A stack of two layers of electrons and holes

Fermions with the Coulomb interaction fill parallel planes, each with density 1/(πr_s²) and a neutralizing background in that plane, with no tunnelling. In Hartree units, we bound the ground-state energy per particle, ε, for d = 0.5, 1 and 2.

Layer | Height z | Charge | r_s | Flavours | Principal masses
1 | 0 | −1 | 1 | 2 | 5
2 | d | 1 | 2 | 2 | 2, 4

Bounds on ε are rounded outwards (lower ones down, upper ones up). Gaps and the trial's gain come from the printed numbers.

A layer with ν flavours has kinetic energy at least t = 1/(ν m r_s²), and its Fermi sea has the exchange energy −8/(3π√ν r_s), with m the masses' geometric mean and exchange reduced by the ellipse. From above, each layer is independently a sea, a polarized sea or a crystal (a polarized determinant of Gaussians on a triangular lattice). Let x be its share of the particles.

Layer | Share x | t | Exchange | Best state | Kinetic | Potential
1 | 4/5 | 0.100000 | −0.600 | crystal | 0.2519 | −0.9167
2 | 1/5 | 0.044194 | −0.298 | crystal | 0.1181 | −0.4584
So Σxt = 0.088839 and ε ≤ −0.599.

From below (Onsager, Lieb–Narnhofer), smear each charge of layer i, and its background, over a ball of radius Rᵢ, and let zᵢⱼ be the layers' distances. By Newton's theorem that can only lower repulsion, and leaves attraction alone if Rᵢ + Rⱼ ≤ zᵢⱼ. The smeared energy is positive, once the self-energies 3x/(5R) are added. A sheet's potential is −2πn|z|, so unsmearing the backgrounds costs xᵢ⟨|zᵢⱼ + h − h′| − zᵢⱼ⟩/r_s,j² for each ordered pair of layers, h and h′ being heights in their balls. Within a layer that's 18xR/(35r_s²). For hollow shells 3/5 and 18/35 become 1/2 and 2/3.

d = 0.5 | 1 | 2
R | 0.328 | 0.172
R/r_s | 0.33 | 0.086
self-energy | 1.463415 | 0.697674
own background | 0.134949 | 0.004423
Opposite charges about touch for 1–2 (0.328 + 0.172 ≤ 0.5). No two layers' balls overlap. So ε ≥ 0.088839 − 2.161089 − 0.139372, which certifies −2.212.

d = 1 | 1 | 2
R | 0.62 | 0.38
R/r_s | 0.62 | 0.19
self-energy | 0.774194 | 0.315789
own background | 0.255086 | 0.009771
Opposite charges about touch for 1–2 (0.62 + 0.38 ≤ 1). No two layers' balls overlap. So ε ≥ 0.088839 − 1.089983 − 0.264857, which certifies −1.267.

d = 2 | 1 | 2
R | 0.98 | 1.02
R/r_s | 0.98 | 0.51
self-energy | 0.489796 | 0.117647
own background | 0.403200 | 0.026229
Opposite charges about touch for 1–2 (0.98 + 1.02 ≤ 2). No two layers' balls overlap. So ε ≥ 0.088839 − 0.607443 − 0.429429, which certifies −0.949.

ε ≥ | d = 0.5 | d = 1 | d = 2
equal shells | −2.053 (R = 0.25) | −1.195 (R = 0.5) | −0.976 (R = 0.94)
unequal shells | −1.893 | −1.162 | −0.961
unequal balls | −2.212 | −1.267 | −0.949
best gap/0.688, the trial's gain over Σxt | 188% | 82% | 51%